Gap of a frustration-free condensate with 3 modes

N bosons with annihilators a, b, c have the Hamiltonian H/N, where H = B₁†B₁ + 2B₂†B₂ + B₃†B₃ and
B₁ = ab − ac
B₂ = ac − b²
B₃ = bc − c²
Bound the least nonzero level Δ as N → ∞.

All bounds are rounded outwards (lower ones down, upper ones up). The percentage width comes from the printed bounds.

H is a sum of positive terms hᵢⱼ, one for each pair of particles. On monomials in the creation operators it acts by differentiation, and is an integer matrix. Two particles: H = [[1,−1,0], [−1,3,−4], [0,−2,4]] on ab,ac,b²; H = [[1,−2], [−1,2]] on bc,c²; and H = 0 on any other pair. So a pair term has norm at most 6.45.

Upper bounds. A condensate φ on which every B vanishes has zero energy. Move one boson to an eigenvector of the weighted sum of ∇B∇Bᵀ/|φ|². That state is an eigenstate of H/N up to an error of order 1/√N, so each nonzero eigenvalue x is at least Δ. For example, by amplitudes a:b:c,
1:0:0 has [[0,0,0], [0,1,−1], [0,−1,3]], x(x² − 4x + 2) = 0, so Δ ≤ 2 − √2 ≤ 0.5858.
1:1:1 has [[2,−4,2], [−4,10,−6], [2,−6,4]]/3, x(3x² − 16x + 4) = 0, so Δ ≤ (8 − 2√13)/3 ≤ 0.2630.

Lower bounds. H² sums products of pair terms that coincide (≥ 0), share one particle (T) or are disjoint (R ≥ 0). If T + tR ≥ κH for n particles and some fixed t, averaging over the n-subsets of N particles gives T + tR(n − 3)/(N − 3) ≥ κH(N − 2)/(n − 2). For large N the left side is at most H², so Δ ≥ κ/(n − 2). For n = 3, κ is the least generalized eigenvalue away from the zero mode. On the class of connected states on which H acts:
a²b,a²c,ab²,abc,ac²,b³,b²c,bc²,c³: H = [[2,−2,0,0,0,0,0,0,0], [−2,6,−4,0,0,0,0,0,0], [0,−4,6,−1,0,0,0,0,0], [0,0,−2,5,−4,−12,0,0,0], [0,0,0,−2,8,0,−4,0,0], [0,0,0,−2,0,12,0,0,0], [0,0,0,0,−4,0,6,−2,0], [0,0,0,0,0,0,−2,4,−6], [0,0,0,0,0,0,0,−2,6]], T = [[4,−8,4,0,0,0,0,0,0], [−8,20,−20,4,0,0,0,0,0], [4,−20,26,−7,4,0,0,0,0], [0,8,−14,36,−38,−120,12,0,0], [0,0,4,−19,46,24,−28,8,0], [0,0,0,−20,8,96,0,0,0], [0,0,0,6,−28,0,26,−14,12], [0,0,0,0,8,0,−14,20,−42], [0,0,0,0,0,0,4,−14,30]], 2κ⁸ − 49κ⁷ + 411κ⁶ − 1105κ⁵ − 2195κ⁴ + 14266κ³ − 8570κ² − 30008κ + 29984 = 0, κ = −2.596
That proves nothing.

Lower bounds on Δ as n grows. Knabe's version uses only the n-particle gap ε and the pair term's norm, and the other columns are κ/(n − 2):
n | largest matrix | gap ε of H ≥ | Knabe (ε − 6.45)/(n − 2) | t = 0 | t = 1 | t = 100 | seconds
3 | 9 | 0.517 | none | fails (≈ −2.6) | fails (≈ −2.6) | fails (≈ −2.6) | 0.01
4 | 14 | 0.7307 | none | fails (≈ −1.4) | fails (≈ −0.97) | fails (≈ −0.19) | 0.01
5 | 20 | 0.9279 | none | fails (≈ −0.89) | fails (≈ −0.53) | 0.125 | 0.01
7 | 35 | 1.363 | none | fails (≈ −0.48) | fails (≈ −0.21) | 0.234 | 0.02
10 | 65 | 2.118 | none | fails (≈ −0.24) | fails (≈ −0.030) | 0.2552 | 0.03
15 | 135 | 3.443 | none | fails (≈ −0.089) | 0.0826 | 0.2589 | 0.09
25 | 350 | 6.077 | none | 0.00667 | 0.160 | 0.2607 | 1

So 0.2607 ≤ Δ ≤ 0.2630, a width of 0.87% of the upper bound. A worst state (uncertified) at n = 25, t = 100 has mean composition 34:32:34%, against 33:33:33% (100% in all before rounding) for the best condensate above.